Quantum Max Cut on a graph with 9 vertices and 14 edges

On 9 qubits, hᵢⱼ = (1 − SWAPᵢⱼ)/2 projects on a singlet. Bound the top eigenvalue λ of Σ hᵢⱼ over the 14 edges 1–2, 1–3, 2–3, 2–6, 3–4, 3–8, 4–5, 4–7, 5–6, 5–9, 6–7, 6–9, 7–8, 8–9.

Bounds are rounded outwards (lower ones down, upper ones up). Percentages come from the printed bounds, and the share of λ that the matching achieves is rounded down.

Any state's score bounds λ from below. A maximum cut, {1,4,6,8} | {2,3,5,7,9}, misses 2–3, 5–9, and scores 12/2 as a product state. Singlets on the matching 2–6, 3–8, 4–7, 5–9 leave 1/4 on the other edges, and score 4 + 10/4 = 6.5.

From above, a star of d edges has Σh ≤ (d+1)/2, so the positive parts of 2⟨h⟩ − 1 form a fractional matching. Its dual, yᵢ + yⱼ ≥ 1 with y = 1/2 on every vertex, gives λ ≤ (14 + 4.5)/2 = 9.25.

Squares of Hermitian operators are nonnegative, and expand by h² = h and {hᵢⱼ, hᵢₖ} = (hᵢⱼ + hᵢₖ − hⱼₖ)/2. Images are under (4 8)(5 9).
  (2 − (h₃₄ + h₄₅ + h₄₇))² = 4 − 2(h₃₄ + h₄₅ + h₄₇) − 0.5(h₃₅ + h₃₇ + h₅₇), weight 3, 2 images
  (3 − 2(h₂₆ + h₆₇))² = 9 − 6(h₂₆ + h₆₇) − 2h₂₇, weight 1
  (3 − 2(h₁₂ + h₁₃ + h₂₃))² = 9 − 6(h₁₂ + h₁₃ + h₂₃), weight 1
  (3 − 2(h₅₆ + h₅₉ + h₆₉))² = 9 − 6(h₅₆ + h₅₉ + h₆₉), weight 1
The weighted sum is ≥ 0, with constant 2×3×4 + 9 + 9 + 9 = 51. Dropping non-edges, each coefficient of −h should reach 6:
  1–2: 6
  1–3: 6
  2–3: 6
  2–6: 6
  3–4, 3–8: 3×2 = 6
  4–5, 8–9: 3×2 = 6
  4–7, 7–8: 3×2 = 6
  5–6, 6–9: 6
  5–9: 6
  6–7: 6
So λ ≤ 51/6 = 8.5.

Diagonalization certifies 7.83540 ≤ λ ≤ 7.83541. Measured from the lower end, the stars are 18% off and these squares 8.5%. At level k of a hierarchy, a semidefinite program finds the best sum of squares of degree-k polynomials in Paulis or swaps:
  Pauli level 1 (24 moments): λ ≤ 11.0410, 41% off
  swap level 1 (232 moments): λ ≤ 8.0308, 2.5% off
  Pauli level 2 (232 moments, 0.1 s): λ ≤ 7.9146, 1.0% off
  swap level 1 plus products of two edges (693 moments, 0.7 s): λ ≤ 7.83541, <0.001% off

Uncertified ⟨h⟩ at swap level 1 (in brackets, the top eigenstate), for one edge of each symmetry class: 0.75 (0.83) on 1–2, 0.60 (0.56) on 1–3, 0.15 (0.07) on 2–3, 0.65 (0.55) on 2–6, 0.64 (0.61) on 3–4, 0.65 (0.73) on 4–5, 0.63 (0.61) on 4–7, 0.50 (0.60) on 5–6, 0.42 (0.09) on 5–9, 0.63 (0.62) on 6–7. The relaxation puts 12.184 on the 36 pairs within {1…9}, where a total spin ≥ 1/2 allows (9 − 1)(9 + 3)/8 = 12. That constraint alone gives 7.9918, closing 20% of the gap.

Total spin 9/2 scores 0. For each lower total spin S, the top eigenvalue, and its bound from swap level 1 with ⟨hS²⟩ = S(S+1)⟨h⟩ imposed:
  S = 7/2, irrep [8,1], dimension 9 − 1 = 8: 2.947; bound 2.968
  S = 5/2, irrep [7,2], dimension 36 − 9 = 27: 5.447; bound 5.546
  S = 3/2, irrep [6,3], dimension 84 − 36 = 48: 6.931; bound 7.150
  S = 1/2, irrep [5,4], dimension 126 − 84 = 42: 7.835; bound 7.987
Only S = 1/2 has a bound reaching λ.

By the printed squares alone, the matching achieves 6.5/8.5 ≥ 76.4% of λ.